Spin-polarized electrons in the n = 3 Landau level at ν = 1/9 with Coulomb repulsion: bounds in the thermodynamic limit

Spin-polarized electrons are restricted to the n = 3 Landau level of the infinite plane, at filling ν = 1/9. In units of the magnetic length ℓ and e²/ℓ, the potential's Fourier transform is 2πf(q)/q with f = 1, the level's form factor is F(q) exp(−q²/4) with F = 1 − (3/2) q² + (3/8) q⁴ − (1/48) q⁶, and a uniform background cancels the q = 0 term. Bound e, the least energy per particle of a translation-invariant state.

Bounds are rounded outwards (lower ones down, upper ones up). Gaps come from the printed numbers.

A full level has the exchange energy −X, with X = ½∫ f F² exp(−q²/2) dq ≈ 0.359839 (rounded up), and uniform Hartree–Fock has e₀ = −νX ≈ −0.03998. Fourier components b_G of the local filling add Σ b_G² U(G)/(2ν), where U is the direct minus the exchange potential. These periodic states (the crystals are triangular), averaged over translations, bound e from above. Each shows its first shells with |b_G| > 0.002, with U at the unrounded G, and r collects the other shells and the rounding.
Stripes of wave number 0.85, G ≈ 0.85, 1.70, 2.55: e₀ + (9/2)·[2·0.109²·(−0.438) + 2·0.102²·(−0.329) + 2·0.092²·(−0.318) + r] ≤ −0.176, with r ≈ −0.0077.
Electron crystal, G ≈ 0.90, 1.56, 1.80: e₀ + (9/2)·[6·0.091²·(−0.439) + 6·0.061²·(−0.313) + 6·0.050²·(−0.340) + r] ≤ −0.20961, with r ≈ −0.003796.
Two-electron bubbles, G ≈ 0.63, 1.10, 1.27: e₀ + (9/2)·[6·0.090²·(−0.239) + 6·0.057²·(−0.382) + 6·0.044²·(−0.329) + r] ≤ −0.169, with r ≈ −0.006.
Three-electron bubbles, G ≈ 0.52, 0.90, 1.04: e₀ + (9/2)·[6·0.090²·0.102 + 6·0.057²·(−0.439) + 6·0.043²·(−0.405) + r] ≤ −0.103, with r ≈ −0.006.

The pair projector on relative angular momentum m has the Fourier transform 4π L_m(q²) exp(−q²/2), with Laguerre's L_m. A positive-definite interaction costs at least its Hartree energy less its self-energy, which for that projector is ν − (−1)^m per particle. Pairs with even m don't occur, so their energies can be changed freely, and the others can be lowered. So add any pair energies w_m with w_m ≤ 0 for odd m and P(q) = f F² + 2q Σ w_m L_m(q²) ≥ 0 for q ≥ 0. Then e ≥ −X − (8/9) Σ_even w_m + (10/9) Σ_odd w_m.
With w₀, …, w₈ = −0.0722, 0, −0.029, −0.0089, −0.0346, −0.0203, −0.0505, −0.0119, 0.0001, Σ w_m L_m(x) = −0.2273 + 0.7101 x − 1.4709 x²/2! + 1.7712 x³/3! − 1.3031 x⁴/4! + 0.5676 x⁵/5! − 0.131 x⁶/6! + 0.0111 x⁷/7! + 0.0001 x⁸/8!, at x = q². An exact root count shows P ≥ 0, with local minima of 4.5×10⁻⁵ at q ≈ 0.93, 0.0012 at q ≈ 1.95, 0.035 at q ≈ 3.07 and 2.8 at q ≈ 4.36. So e ≥ −0.359839 + (−8/9)·(−0.1862) + (10/9)·(−0.0411) ≥ −0.24000.

The table gives nearly the best such bound, with w_m to six places, as more m are used, so its rows are separate certificates that can beat the more coarsely rounded working above. It also describes the dual optimum (uncertified): the rings where P = 0, which carry all its structure factor, and its pairs per particle in each channel, which would be 2/9 without correlations.
m ≤ | e ≥ | gap | first rings, q | pairs, m = 1, 3, … | time
0 | −0.35984 | 89% | – | – | 20 ms
2 | −0.35984 | 89% | – | – | 0.2 s
4 | −0.35984 | 89% | – | – | 40 ms
6 | −0.35984 | 89% | – | – | 50 ms
8 | −0.23928 | 17% | 0.93, 1.95, 3.07 | 0.12, 0, 0, 0 | 0.2 s
12 | −0.22070 | 6.5% | 0.92, 1.73, 2.58 | 0, 0, 0, 0 | 0.2 s
20 | −0.21917 | 5.6% | 0.90, 1.66, 2.43 | 0, 0, 0, 0 | 0.4 s
32 | −0.21896 | 5.5% | 0.90, 1.64, 2.22 | 0, 0, 0, 0 | 1 s
So −0.21896 ≤ e ≤ −0.20961, with the lower bound from the row m ≤ 32, whose own certificate isn't printed. Gaps are shares of e₀ − (−0.20961) = 0.16963, and include the trial state's error.

Other fillings, with m ≤ 20:
ν | e ≥ | e ≤ | best state tried
1/6 | −0.23887 | −0.21654 | two-electron bubbles
1/4 | −0.26231 | −0.24054 | two-electron bubbles
1/3 | −0.28152 | −0.25668 | three-electron bubbles
2/5 | −0.29274 | −0.26244 | three-electron bubbles
1/2 | −0.30745 | −0.27952 | stripes of wave number 0.85